Zero-point isotope shift between ⁹Be¹²⁸Te and ⁹Be¹³⁰Te

The ¹Σ⁺ state of ⁹Be¹²⁸Te, not rotating, is modelled in cm⁻¹ on the whole line by

H = −3.92458 d²/dx² + V, V = 30530y² + 100y³ − 800y⁴ − 600y⁵, y = 1 − e⁻ˣ < 1.

Here x = 1.4(r − 2.109) for a bond length r in Å, and the reduced mass 8.418979 u gives the kinetic coefficient K = 3.92458. V was fitted to CCSD(T)/def2-TZVPP energies from 1.82 to 2.50 Å (rms error 2 cm⁻¹ about its unrounded minimum) and made to keep a single well outside that range; the rounded numbers define H.

For ⁹Be¹³⁰Te (reduced mass 8.427527 u) V is the same and K = 3.920599. With E(K) the lowest eigenvalue, bound Δ = E(3.92458) − E(3.920599), and the rms spread of r in ⁹Be¹²⁸Te. All claims are about this model, not about experiment.

Bounds, including derived ones and any figure marked "at least", are rounded outwards (lower ones down, upper ones up). Percentages of Δ come from the printed bounds, and ⟨V⟩ is the printed upper bound less the kinetic energy.

Sturm's theorem gives V ≥ 29230y², a Morse curve, so at each K used below

E(K) ≥ √(29230K) − K/4.

This is 337.71 for ⁹Be¹²⁸Te and 337.54 for ⁹Be¹³⁰Te. The state exp(−px − be⁻ˣ) has kinetic energy Kp/2. For ⁹Be¹²⁸Te, p = 87.7 and b = 88.2 give 172.092833 and ⟨V⟩ ≈ 172.999482, so E ≤ 345.092315, with energy variance 0.09208. For ⁹Be¹³⁰Te, p = 87.7 and b = 88.2 give 171.918266 and ⟨V⟩ ≈ 172.999483, so E ≤ 344.917749, with energy variance 0.04057. From V ≥ 29200y², the next levels are at least 1006.7 and 1006.2. Temple's inequality subtracts 0.09208/661.61 and 0.04057/661.28, leaving the lower bounds 345.092175 and 344.917686.

Subtracting gives −8 ≤ Δ ≤ 8 with the Morse bound, which does not even fix the sign. But H is linear in K, so E(K) is concave, and the slope Δ/0.003981 lies between those of chords reaching a distance h further out on either side, to fictitious masses. Errors in E are then multiplied by 0.003981/h, while curvature costs more as h grows. With h = 2, the Morse formula gives E(5.92458) ≥ 414.66 and E(1.920599) ≥ 236.45, so

(414.66 − 345.092315)/2 ≤ Δ/0.003981 ≤ (344.917749 − 236.45)/2, or 0.138 ≤ Δ ≤ 0.216.

The table repeats this with three grades of bound on E, each also calculated at the fictitious masses. The last multiplies the trial state by a sextic in y (5 ms per mass), which gives [345.0922532, 345.0922533] and [344.9177163, 344.9177164] for the two real ones.

Δ from | Morse | Temple | Temple, 7 functions
subtraction | [−8, 8] | [0.17442, 0.17463] | [0.1745368, 0.1745370]
h = 2 | [0.138, 0.216] | [0.156, 0.206] | [0.156, 0.206]
h = 0.6 | [0.11, 0.23] | [0.168, 0.182] | [0.168, 0.182]
h = 0.2 | [0.02, 0.33] | [0.1723, 0.1769] | [0.1723, 0.1769]
h = 0.04 | [−0.6, 1.0] | [0.1740, 0.1751] | [0.17404, 0.17504]
h = 0.008 | [−3.6, 3.9] | [0.17430, 0.17471] | [0.17440, 0.17468]

With the Morse bound, chords at h = 2 narrow the width from 9170% of Δ to 45%. With Temple's, subtraction (0.12% of Δ) beats the best chords (0.23%, at h = 0.008). With 7 functions, subtraction (0.00011% of Δ) beats the best chords (0.16%, at h = 0.008). The table's best ends give 0.1745368 ≤ Δ ≤ 0.1745370 cm⁻¹. The harmonic rule √30530·(√3.92458 − √3.920599) = 0.1756059 is too high by at least 0.0010; less the Morse term 0.003981/4 it is 0.1746107, too high by at least 7.3×10⁻⁵.

The slope dE/dK is ⟨−d²/dx²⟩. Chords to K = 3.92458 ± 0.004, with 11 functions, put it between 43.82 and 43.8426, so Heisenberg's inequality gives Var x ≥ 1/(4·43.8426). In the other direction, the sum rule Σₙ(Eₙ − E₀)|x₀ₙ|² = 3.92458 gives Var x ≤ 3.92458/(E₁ − E₀). From V ≥ 29200y², E₂ ≥ 1668, and Lehmann's method with 10 functions proves E₁ − E₀ ≥ 684.17. Dividing by the scale 1.4 Å⁻¹, the rms spread of r in ⁹Be¹²⁸Te lies in [5.393, 5.410] pm. A grid solution has 5.402 pm, with 0.57% of the sum rule beyond n = 1 (both uncertified). The harmonic value 5.3780 pm is too low by at least 0.014 pm.

Gaps and ratios use the printed bounds unless stated. Intermediate decimals and uncertified values are each rounded from full precision.